Anticommutation bounds for the Kitaev model on an edge-capped square

With Pauli matrices X, Y, Z on 5 sites, H is the sum of
−XᵢXⱼ on i–j = 1–4, 2–5
−YᵢYⱼ on i–j = 1–5, 2–3
−ZᵢZⱼ on i–j = 1–2, 3–4
Bound its lowest eigenvalue E₀.

Bounds are rounded outwards (lower ones down, upper ones up). Percentages come from the printed bounds.

The 6 terms alone give E₀ ≥ −6×1 = −6. If strings P anticommute in pairs, (Σ cP)² = Σ c². Split H into such groups, and add up their minima:
  −X₁X₄ ≥ −1
  −X₂X₅ − Y₁Y₅ − Z₁Z₂ ≥ −√3
  −Y₂Y₃ − Z₃Z₄ ≥ −√2
So E₀ ≥ −1 − √3 − √2 ≥ −4.147.

Halving some terms between two groups does better:
  −0.5X₁X₄ − Y₁Y₅ − 0.5Z₁Z₂ ≥ −√1.5
  −0.5X₁X₄ − Z₃Z₄ ≥ −√1.25
  −X₂X₅ − Y₂Y₃ − 0.5Z₁Z₂ ≥ −1.5
So E₀ ≥ −√1.5 − √1.25 − 1.5 ≥ −3.843.

From above, take a stabilizer state with X₁X₄ = X₂X₅ = +1. The other 4 terms average 0, as each anticommutes with one of these (Y₁Y₅ with X₁X₄, Y₂Y₃ with X₂X₅, Z₁Z₂ with X₁X₄, Z₃Z₄ with X₁X₄). So E₀ ≤ −2×1 = −2.

Diagonalization certifies −3.41422 ≤ E₀ ≤ −3.41421. Relative to that upper bound, the groups are 13% off and the stabilizer state 41%. A moment bound minimizes ⟨H⟩ requiring only ⟨O†O⟩ ≥ 0, for O in the span of 1 and:
  the 15 single Paulis (6 moments after symmetry): no gain over −6
  the 6 terms, knowing only which anticommute (Lovász): E₀ ≥ −3.591, 5.2% off
  the terms, with their true products (12 moments): E₀ ≥ −3.591, 5.2% off
  + all strings on a site or bond (31 moments): E₀ ≥ −3.591, 5.2% off
  + products of touching terms (31 moments): E₀ ≥ −3.475, 1.8% off
  + products of any two terms (31 moments): E₀ ≥ −3.41422, <0.001% off

Uncertified means of each type of term:
term | Lovász | last relaxation | a ground state
XX | 0.605 | 0.552 | 0.552
YY | 0.605 | 0.552 | 0.552
ZZ | 0.585 | 0.603 | 0.603